Local energies of the spin-(½, 1) compass bond-alternating chain

Each cell n ∈ ℤ has spins aₙ and bₙ of lengths ½ and 1 (ħ = 1), and

H = Σₙ [aˣₙbˣₙ + 0.5 bᶻₙaᶻₙ₊₁].

Bound the ground-state energy per cell, e, by Barta's inequality with Jastrow functions.

Bounds are rounded outwards (lower ones down, upper ones and ⟨H⟩ up), but a fraction's decimal after ≈ is rounded to the nearest. Gaps come from the printed bounds.

Turning every aₙ by π about z leaves no positive off-diagonal element. The ground state is then nonnegative, so for any ψ > 0, e is an average of the local energy Hψ/ψ per cell over configurations, and at least its minimum. For spins of length s and z component m, put ψ = φ Π √binomial(2s, s + m). A step from m to m ± 1 then contributes s ∓ m in place of a square root. A pattern lists the sites in the order a₁, b₁, a₂, … and repeats. In patterns, +, 0 and − are m = 1, 0 and −1.

For φ = 1 the local energy is −0.25 on ↑+, −0.5 on ↑0, −0.75 on ↑−, −0.375 on ↑+↑0 and −0.625 on ↑+↓0, and a search of all patterns finds nothing lower than −0.75.

For φ = Πₙ u^((bᶻₙ)²), lowering aᶻₙ and lowering bᶻₙ multiplies φ by u^(−2bᶻₙ + 1); lowering aᶻₙ and raising bᶻₙ, by u^(2bᶻₙ + 1) (with the values before the move).

pattern | local energy | at u = 9/7
↑+ | 0.25 − 0.5u⁻¹ | −0.1389
↑0 | −0.5u | −0.6429
↑− | −0.25 − 0.5u⁻¹ | −0.6389
↑+↑0 | 0.125 − 0.25(u⁻¹ + u) | −0.3909
↑+↓0 | −0.125 − 0.25(u⁻¹ + u) | −0.6409

Each piece of the local energy depends on at most two consecutive spins, so a configuration is a path through overlapping words, and the lowest is a cycle. The table shows a few, including the lowest from a search of them all, the pattern ↑0, so e ≥ −9/14 ≈ −0.6429.

For φ = Πₙ u^((bᶻₙ)²) v^(2 bᶻₙaᶻₙ₊₁), lowering aᶻₙ and lowering bᶻₙ multiplies φ by u^(−2bᶻₙ + 1) v^(−2bᶻₙ₋₁ − 2aᶻₙ₊₁); lowering aᶻₙ and raising bᶻₙ, by u^(2bᶻₙ + 1) v^(−2bᶻₙ₋₁ + 2aᶻₙ₊₁).

pattern | local energy | at u = 16/15, v = 11/13
↑+ | 0.25 − 0.5u⁻¹v⁻³ | −0.5237
↑0 | −0.25(uv⁻¹ + uv) | −0.5408
↑− | −0.25 − 0.5u⁻¹v³ | −0.5340
↑+↑0 | 0.125 − 0.25u⁻¹v⁻¹ − 0.125(uv⁻³ + uv⁻¹) | −0.5296

With words of four spins, the search finds no cycle below the pattern ↑0, so e ≥ −232/429 ≈ −0.5408.

A matrix-product state of bond dimension 16 gives e ≤ −0.521370. Each row below optimizes one factor for every product of z components of its type and of even degree. Distances count places in the order above. The factors printed above were simplified, so a row of the same type can do better. A gap is the distance to −0.521370 as a fraction of |e| ≈ 0.521370.

products | factors | e ≥ | gap | some lowest patterns | ⟨H⟩ in ψ | time
one site | 1 | −0.641 | 23% | ↑0, ↑−, ↓+ | −0.485 | 0.01 s
pairs, distance ≤ 1 | 3 | −0.536 | 2.8% | ↑+, ↑0, ↑− | −0.52102 | 0.01 s
pairs, distance ≤ 2 | 5 | −0.536 | 2.8% | ↑+, ↑0, ↑− | −0.52102 | 0.01 s
pairs, distance ≤ 3 | 7 | −0.536 | 2.8% | ↑+, ↑0, ↑− | −0.52102 | 0.01 s
pairs, distance ≤ 4 | 9 | −0.536 | 2.8% | ↑+, ↑0, ↑− | −0.52102 | 0.06 s
degree ≤ 4, distance ≤ 2 | 9 | −0.5293 | 1.5% | ↑+, ↑0, ↑− | −0.52103 | 0.02 s
degree ≤ 4, distance ≤ 3 | 19 | −0.5232 | 0.35% | ↑0, ↑−, ↓+ | −0.52135 | 0.07 s

So local energies and that state give −0.5232 ≤ e ≤ −0.521370. The lower bound comes from the optimized factors of the row “degree ≤ 4, distance ≤ 3”, by a separate certificate that is not printed. For comparison, locally translation-invariant density matrices on six spins give e ≥ −0.521382 (0.2 s), a gap of 0.000012, which is 153 times narrower than the 0.001830 of local energies. Altogether, with those density matrices, −0.521382 ≤ e ≤ −0.521370.